Band minimum with Rashba spin–orbit coupling, in a centred rectangular lattice with plane group cm

A spin-½ particle in the infinite plane has H = p² + p₁σy − p₂σx + V, where p₁ and p₂ are the components of −i∇ along ∇x and across it (on the side of ∇y), and

V = −2.5 C₁ − 2 C₂
C₁ = cos x cos y
C₂ = sin 2y

The coordinates are the phases bᵢ·r of the conventional cell's reciprocal basis, so ∇² = ∂x² + 2∂y², with energies in units of ħ²b₁²/2m. Reciprocal vectors G = (h, j) have integer entries with h + j even, and |G|² = h² + 2j². Bound its least energy E₁ over all Bloch vectors.

Bounds are rounded outwards (lower ones down, upper ones up), and squared distances are rounded up. Percentages come from the printed numbers.

Term by term V ≥ −(2.5×1 + 2×1) = −4.5, and subdividing the cell proves V ≥ v = −3.93. First bound E₀, the least energy of p² + V, whose eigenfunction is positive and so fully symmetric.

function | t = p² | mean square
f₁ = 1 | 0 | 1
f₂ = cos x cos y | 3 | 1/4
f₃ = cos x sin y | 3 | 1/4
f₄ = cos 2x | 4 | 1/2
f₅ = cos 2y | 8 | 1/2
f₆ = sin 2y | 8 | 1/2
f₇ = cos 2x cos 2y | 12 | 1/4
f₈ = cos x sin 3y | 19 | 1/4

C₁f₁ = f₂
C₂f₁ = f₆
Vf₁ = −2.5 f₂ − 2 f₆
C₁f₂ = (1/4) f₁ + (1/4) f₄ + (1/4) f₅ + (1/4) f₇
C₂f₂ = (1/2) f₃ + (1/2) f₈
Vf₂ = −0.625 f₁ − f₃ − 0.625 f₄ − 0.625 f₅ − 0.625 f₇ − f₈

Orthogonal to f₁ and f₂, p² + V ≥ t + v ≥ 3 − 3.93 = −0.93. So E = −1.402 is a lower bound if the Schur complement of p² + V − E on f₁ and f₂ is nonnegative. Each other function lowers that by at most the product of its couplings over t + v − E, which leaves [[a, b], [b, c]], with
a = 1.402 − 2/5.472 ≥ 1.0365
c = 1.1005 − 0.25/0.472 − 0.1953125/1.472 − 0.1953125/5.472 − (25/256)/9.472 − 0.25/16.472 ≥ 0.3769
b = −0.625
As a > 0 and ac ≥ b², E₀ ≥ −1.402. From above, f₁ + u f₂ has energy (−1.25 u + 0.75 u²)/(1 + 0.25 u²), and u = 0.72 gives E₀ ≤ −0.452. More functions give −0.7722 ≤ E₀ ≤ −0.7721.

Without V the least energy is min [p² − |p|] = −0.25, so E₁ ≥ −4.180. Multiplying the minimizing spinor plane wave by that eigenfunction gives E₁ ≤ E₀ − 0.25 ≤ −1.022. Completing squares, H = (p₁ + 0.5σy)² + (p₂ − 0.5σx)² − 0.5 + V. A gauge field, even a matrix one, can't bring the kinetic energy below that of the spinor's modulus, so this diamagnetic inequality gives E₁ ≥ E₀ − 0.5 ≥ −1.273. Or give a share s of p² to the spin terms and the rest to V, and add the two parts' least energies. These rows include the best of s = 0.1, 0.2, …, 0.9:

s | spin part ≥ | lattice part ≥ | E₁ ≥
0.2 | −1.250 | −0.951 | −2.201
0.4 | −0.625 | −1.214 | −1.839
0.6 | −0.417 | −1.608 | −2.025

V's symmetries, with the spin turned to match, and time reversal leave 1/4 of the zone, a quadrilateral with corners Γ = (0, 0), (1, 0), (1, 1/4) and (0, 3/4). Keep 134 spinor waves, and use H ≥ p² − |p| − 3.93 on the rest, with |p| ≥ |G| − max |k|, in a Schur complement at energy 1.2, to get a lower matrix. Cut the domain into cells, and let μ be the lower matrix's least eigenvalue at k, which is at most the lowest band there. For any point c, μ − |k − c|² is concave in k, so its least value at the corners bounds the whole cell. With rounded entries, eight triangles give E₁ ≥ −1.216:

corners | μ there | c | squared distance to c | least difference
Γ, (1/2, 0), (1/2, 1/8) | −1.001, −1.143, −1.138 | (0.39, 0.05) | 0.158, 0.018, 0.024 | −1.162
Γ, (1/2, 1/8), (1/4, 1/4) | −1.001, −1.138, −1.113 | (0.36, 0.12) | 0.159, 0.020, 0.046 | −1.160
Γ, (1/2, 1/2), (0, 3/8) | −1.001, −1.047, −1.126 | (0.25, 0.27) | 0.209, 0.169, 0.085 | −1.216
(0, 3/8), (1/2, 1/2), (0, 3/4) | −1.126, −1.047, −1.093 | (0.12, 0.54) | 0.069, 0.148, 0.103 | −1.196
(1/4, 1/4), (1/2, 1/8), (1/2, 1/2) | −1.113, −1.138, −1.047 | (0.49, 0.25) | 0.058, 0.032, 0.126 | −1.173
(1/2, 0), (1, 0), (1/2, 1/8) | −1.143, −1.039, −1.138 | (0.65, 0.05) | 0.028, 0.128, 0.034 | −1.172
(1/2, 1/8), (1, 0), (1, 1/4) | −1.138, −1.039, −1.093 | (0.71, 0.18) | 0.051, 0.149, 0.094 | −1.189
(1/2, 1/8), (1, 1/4), (1/2, 1/2) | −1.138, −1.093, −1.047 | (0.67, 0.25) | 0.061, 0.109, 0.154 | −1.202

Ritz's value at about (0.538, 0), found by the bisection below, gives E₁ ≤ −1.143244. The slack is the distance to the best upper bound, as a share of E₀ − E₁ ≈ 0.371. Now bisect the worst cell repeatedly, each half keeping its parent's bound if that is better. Here the corner values and distances aren't rounded.

method | E₁ ≥ | slack | time
diamagnetic | −1.273 | 35% | –
sharing, s = 0.4 | −1.839 | 188% | –
two triangles | −1.494 | 95% | 27 ms
eight triangles | −1.212 | 19% | 0.2 s
30 triangles | −1.1505 | 2.0% | 0.6 s
120 triangles | −1.143246 | 0.00054% | 2.2 s

So −1.143246 ≤ E₁ ≤ −1.143244. At Γ the band is at least −1.001, so the minimum isn't there. The spin terms gain between 1.48 and 1.49 times what they do without V. At other couplings:

spin–orbit terms times | E₀ − E₁ | without V | a near-best k
0.5 | [0.091, 0.092] | 0.063 | (0.25, 0)
1 | [0.371, 0.372] | 0.250 | (0.54, 0)
1.5 | [0.853, 0.854] | 0.563 | (0, 0.74)